Is the CCSD density matrix that of any state? Disulfane (HSSH) with S1–S2 at 4.1 Å, (10e, 8o)

The model geometry is C2, with these bond lengths in Å: S1–S2 2.07; S1–H1, S2–H2 1.36. Angle: H1–S1–S2 98°. Dihedral: H1–S1–S2–H2 −91°. From there S1–S2 is set to 4.1 Å, the pieces moving rigidly. H is the Coulomb Hamiltonian of 10 electrons in the 8 natural orbitals of a ¹A CASSCF/cc-pVDZ solution, with 12 inner orbitals (6 a, 6 b) kept full. This finite model is defined by its integrals in double precision, and its lower bounds say nothing about the continuum.

Orbitals (C2 labels; main atomic weights):
1 (a), 2 (b): mainly s; S 3s 93%
3 (a): σ(S–H); S 3p 59%, H 1s 39%
4 (b): σ(S–H); S 3p 58%, H 1s 39%
5 (a): σ(S1–S2); S 3p 100%
6 (b): σ*(S1–S2); S 3p 100%
7 (a): σ*(S–H); H 1s 48%, S 3p 38%
8 (b): σ*(S–H); H 1s 49%, S 3p 38%

The determinant Φ with occupations |22222000⟩ lies at −796.0226 hartree. E is H's lowest singlet eigenvalue, in millihartree (mEh) from there, and −E will be called the correlation energy. Which positivity conditions do the CCSD moments break, and does that take the CCSD energy below E?

Energy bounds are rounded outwards (lower ones down, upper ones up), and the Hartree–Fock, MP2, CCSD and CCSD(T) energies towards E. The bounds' gaps, and the percentages that follow, come from the printed numbers.

⟨H⟩ is linear in the one- and two-electron density matrices (the moments), so its minimum under conditions that every state obeys is a lower bound, here certified in interval arithmetic. The minimizing moments are called the optimum. With annihilators a, occupations n = a†a and their total N, ⟨B†B⟩ ≥ 0 for any linear combination B of monomials aa (D), a†a† (Q) or a†a (G). For aaa (T1) or a†aa (T2), the three-electron terms cancel in ⟨B†B + BB†⟩ ≥ 0. The moments are spin-invariant, and obey the sum rules ⟨X(N − 10)⟩ = ⟨XS_z⟩ = 0 for X = 1 or a†a.

Full CI (600 ¹A functions) gives a state Ψ with the leading weights |22222000⟩ 0.558, |22220200⟩ 0.411, |22112011⟩ 0.0070, |22110211⟩ 0.0052, |21221110⟩ 0.0022, |12221101⟩ 0.0021. Ψ proves E ≤ −186.025 and is numerically exact, so a lower bound's gap to that is its own slack. MP2, CCSD (iterated from the CISD amplitudes) and CCSD(T) are floating-point values for the same H, on the restricted Hartree–Fock solution that Φ relaxes to. Its HOMO–LUMO gap is 0.16 hartree. In mEh from Φ, it lies at −0.757, MP2 at −120.435, CCSD at −186.146 and CCSD(T) at −186.254.

The CCSD moments are symmetrized matrix elements between its left (Λ) and right states. They obey the sum rules and give its energy, but since the two states differ, squares need not be positive. Like the optima, they are uncertified. In this selection, n with no arrow counts both spins, and S is an orbital's spin.
rounded mean of | Ψ | CCSD | DQG+T1+T2 | DQG
n₁ | 1.997 | 1.997 | 1.997 | 1.994
n₂ | 1.997 | 1.996 | 1.997 | 1.994
n₃ | 1.975 | 1.975 | 1.975 | 1.972
n₄ | 1.975 | 1.975 | 1.975 | 1.971
n₅ | 1.150 | 1.147 | 1.151 | 1.165
n₆ | 0.850 | 0.853 | 0.849 | 0.846
n₇, n₈ | 0.029 | 0.029 | 0.029 | 0.029
a†₆↑a†₆↓a₅↓a₅↑ | −0.491 | −0.492 | −0.491 | −0.485
a†₇↑a†₇↓a₄↓a₄↑ | −0.055 | −0.055 | −0.055 | −0.057
a†₈↑a†₈↓a₃↓a₃↑ | −0.055 | −0.055 | −0.055 | −0.056
S₇·S₈ | −0.010 | −0.010 | −0.010 | −0.008
S₃·S₄ | −0.009 | −0.009 | −0.009 | −0.007

An eigenvalue is the least value of a condition's mean square over B with coefficients of norm 1. For the CCSD moments:
condition | eigenvalue | its operator B
D | −0.00016 | 0.57 a₆↓a₆↑ + 0.49 a₅↓a₅↑ − 0.46 a₇↓a₇↑ − 0.45 a₈↓a₈↑ + …
Q | −0.00016 | 0.57 a†₅↑a†₅↓ + 0.49 a†₆↑a†₆↓ − 0.42 a†₄↑a†₄↓ − 0.36 a†₃↑a†₃↓ − 0.23 a†₂↑a†₂↓ + …
G | −0.00062 | 0.39 a†₃↑a₈↑ − 0.39 a†₃↓a₈↓ − 0.39 a†₄↑a₇↑ + 0.39 a†₄↓a₇↓ + 0.25 a†₅↑a₆↑ + …
T1 | −0.00022 | 0.68 a₆↓a₆↑a₂↑ + 0.58 a₅↓a₅↑a₂↑ − 0.20 a₈↓a₈↑a₂↑ + 0.19 a₇↓a₆↑a₅↑ − 0.17 a₇↑a₆↓a₅↑ + …
T2 | −0.0073 | 0.60 a†₅↓a₆↓a₆↑ − 0.43 n₆↓a₅↑ − 0.43 n₆↑a₅↑ + 0.37 n₅↓a₅↑ − 0.16 n₇↑a₅↑ + …

CCSD violates D, for example on orbitals 5 [σ(S1–S2)] and 6 [σ*(S1–S2)]. Take B₁ = a₅↓a₅↑ and B₂ = a₆↓a₆↑.
rounded mean of | Ψ | CCSD
B₁†B₁ = n₅↑n₅↓ | 0.572474 | 0.570404
B₂†B₂ = n₆↑n₆↓ | 0.422081 | 0.423668
B₁†B₂ = a†₅↑a†₅↓a₆↓a₆↑ | −0.491468 | −0.491619
In the last column the cross term's size exceeds the Cauchy–Schwarz limit √(0.570404×0.423668) = 0.491591. For B = 6B₁ + 7B₂, ⟨B†B⟩ = 36×0.570404 + 49×0.423668 − 84×0.491619 = −0.001720, against 0.007721 in Ψ.

CCSD violates Q, for example on orbitals 5 [σ(S1–S2)] and 6 [σ*(S1–S2)]. Take B₁ = a†₆↑a†₆↓ and B₂ = a†₅↑a†₅↓.
rounded mean of | Ψ | CCSD
B₁†B₁ = (1−n₆↑)(1−n₆↓) = 1 − n₆↑ − n₆↓ + n₆↑n₆↓ | 0.57239 | 0.57033
B₂†B₂ = (1−n₅↑)(1−n₅↓) = 1 − n₅↑ − n₅↓ + n₅↑n₅↓ | 0.42200 | 0.42360
B₁†B₂ = a₆↓a₆↑a†₅↑a†₅↓ = a†₅↑a†₅↓a₆↓a₆↑ | −0.49147 | −0.49162
In the last column the cross term's size exceeds the Cauchy–Schwarz limit √(0.57033×0.42360) = 0.49152. For B = 6B₁ + 7B₂, ⟨B†B⟩ = 36×0.57033 + 49×0.42360 − 84×0.49162 = −0.00780, against 0.00056 in Ψ.

CCSD violates G, for example on orbitals 3 [σ(S–H)], 5 [σ(S1–S2)], 6 [σ*(S1–S2)] and 8 [σ*(S–H)]. Take B₁ = a†₈↑a₅↑, B₂ = a†₈↓a₅↓ and B₃ = a†₃↑a₆↑.
rounded mean of | Ψ | CCSD
B₁†B₁ = n₅↑(1−n₈↑) = n₅↑ − n₅↑n₈↑ | 0.56756 | 0.56025
B₂†B₂ = n₅↓(1−n₈↓) = n₅↓ − n₅↓n₈↓ | 0.56756 | 0.56025
B₃†B₃ = (1−n₃↑)n₆↑ = n₆↑ − n₃↑n₆↑ | 0.00545 | 0.00030
B₁†B₂ = a†₅↑a₈↑a†₈↓a₅↓ = −a†₅↑a†₈↓a₈↑a₅↓ | 0.00081 | 0.00094
B₁†B₃ = a†₅↑a₈↑a†₃↑a₆↑ = a†₃↑a†₅↑a₈↑a₆↑ | 0.00412 | 0.00599
B₂†B₃ = a†₅↓a₈↓a†₃↑a₆↑ = a†₃↑a†₅↓a₈↓a₆↑ | 0.01126 | 0.01255
For B = B₁ + 2B₂ − 74B₃, the last column gives ⟨B†B⟩ = 0.56025 + 4×0.56025 + 5476×0.00030 + 4×0.00094 − 148×0.00599 − 296×0.01255 = −0.15351, against 28.74252 in Ψ.

CCSD violates T1, for example on orbitals 2 [mainly s], 5 [σ(S1–S2)], 6 [σ*(S1–S2)] and 7 [σ*(S–H)]. Take B₁ = a₅↓a₅↑a₂↑, B₂ = a₆↓a₆↑a₂↑ and B₃ = a₇↓a₆↑a₅↑ (braces are anticommutators).
rounded mean of | Ψ | CCSD
{B₁†, B₁} = n₂↑n₅↑n₅↓ + (1−n₂↑)(1−n₅↑)(1−n₅↓) = 1 − n₂↑ − n₅↑ − n₅↓ + n₂↑n₅↑ + n₂↑n₅↓ + n₅↑n₅↓ | 0.57233 | 0.56977
{B₂†, B₂} = n₂↑n₆↑n₆↓ + (1−n₂↑)(1−n₆↑)(1−n₆↓) | 0.42209 | 0.42417
{B₃†, B₃} = n₅↑n₆↑n₇↓ + (1−n₅↑)(1−n₆↑)(1−n₇↓) | 0.00275 | 0.00301
{B₁†, B₂} = [n₂↑ + (1−n₂↑)]a†₅↑a†₅↓a₆↓a₆↑ = a†₅↑a†₅↓a₆↓a₆↑ | −0.49147 | −0.49162
{B₁†, B₃} = −[n₅↑ + (1−n₅↑)]a†₂↑a†₅↓a₇↓a₆↑ = −a†₂↑a†₅↓a₇↓a₆↑ | 0.02069 | 0.02078
{B₂†, B₃} = [n₆↑ + (1−n₆↑)]a†₂↑a†₆↓a₇↓a₅↑ = a†₂↑a†₆↓a₇↓a₅↑ | −0.01788 | −0.01853
For B = 6B₁ + 7B₂ + 2B₃, the last column gives ⟨B†B + BB†⟩ = 36×0.56977 + 49×0.42417 + 4×0.00301 − 84×0.49162 + 24×0.02078 − 28×0.01853 = −0.00811, against 0.00973 in Ψ.

CCSD violates T2, for example on orbitals 4 [σ(S–H)], 5 [σ(S1–S2)] and 6 [σ*(S1–S2)]. Take B₁ = a†₅↓a₆↓a₆↑, B₂ = n₄↑a₅↑, B₃ = n₆↑a₅↑ and B₄ = n₆↓a₅↑, with {B₁†, B₂} = 0.
rounded mean of | Ψ | CCSD
{B₁†, B₁} = (1−n₅↓)n₆↑n₆↓ + n₅↓(1−n₆↑)(1−n₆↓) = n₅↓ − n₅↓n₆↑ − n₅↓n₆↓ + n₆↑n₆↓ | 0.9944 | 0.9939
{B₂†, B₂} = n₄↑n₅↑ + n₄↑(1−n₅↑) | 0.9874 | 0.9873
{B₃†, B₃} = n₅↑n₆↑ + (1−n₅↑)n₆↑ | 0.4248 | 0.4267
{B₄†, B₄} = n₅↑n₆↓ + (1−n₅↑)n₆↓ | 0.4248 | 0.4267
{B₁†, B₃} = a†₆↑a₆↑a₅↑a†₆↑a†₆↓a₅↓ = −a†₆↑a†₆↓a₅↓a₅↑ | 0.4915 | 0.4916
{B₁†, B₄} = a†₆↓a₆↓a₅↑a†₆↑a†₆↓a₅↓ = −a†₆↑a†₆↓a₅↓a₅↑ | 0.4915 | 0.4916
{B₂†, B₃} = n₄↑n₅↑n₆↑ + n₄↑(1−n₅↑)n₆↑ = n₄↑n₆↑ | 0.4194 | 0.4264
{B₂†, B₄} = n₄↑n₅↑n₆↓ + n₄↑(1−n₅↑)n₆↓ = n₄↑n₆↓ | 0.4195 | 0.4266
{B₃†, B₄} = n₅↑n₆↑n₆↓ + (1−n₅↑)n₆↑n₆↓ = n₆↑n₆↓ | 0.4221 | 0.4237
For B = 6B₁ + 5B₂ − 6B₃ − 6B₄, the last column gives ⟨B†B + BB†⟩ = 36×0.9939 + 25×0.9873 + 36×0.4267 + 36×0.4267 − 72×0.4916 − 72×0.4916 − 60×0.4264 − 60×0.4266 + 72×0.4237 = −0.2787, against 0.3502 in Ψ.

The lower bounds L are:
conditions | L | gap over −E | seconds
DQ | −843.304 | 353% | 0.1
DQG | −190.358 | 2.3% | 0.2
DQG+T1 | −187.711 | 0.91% | 0.5
DQG+T1+T2 | −186.035 | 0.0054% | 4.0
Each comes with an identity ⟨H⟩ − L = a sum of squares, which holds for any moments that obey the sum rules. Split by condition, the certificates found give, in mEh:
certificate | moments | D | Q | G | T1 | T2 | rounding | ⟨H⟩ − L
DQ | Ψ | 12.388 | 644.890 | – | – | – | 0.001 | 657.279
DQ | CCSD | 12.432 | 644.725 | – | – | – | 0.001 | 657.158
DQG | Ψ | 0.058 | 1.246 | 3.029 | – | – | 0.000 | 4.333
DQG | CCSD | 0.049 | 1.086 | 3.076 | – | – | 0.001 | 4.212
DQG+T1 | Ψ | 0.000 | 0.423 | 0.806 | 0.457 | – | 0.000 | 1.686
DQG+T1 | CCSD | 0.000 | 0.381 | 0.723 | 0.460 | – | 0.001 | 1.565
DQG+T1+T2 | Ψ | 0.000 | 0.001 | 0.001 | 0.000 | 0.007 | 0.001 | 0.010
DQG+T1+T2 | CCSD | 0.000 | −0.071 | 0.004 | 0.000 | −0.045 | 0.001 | −0.111

Only DQG+T1+T2 shows that CCSD is below E, and puts it at least 0.111 mEh below (about 0.060% of −E). The most negative term of the DQG+T1+T2 certificate is from Q. Only DQG+T1+T2 shows that CCSD(T) is below E, and puts it at least 0.219 mEh below (about 0.12% of −E). MP2 is at least 65.590 mEh above E (about 35% of −E).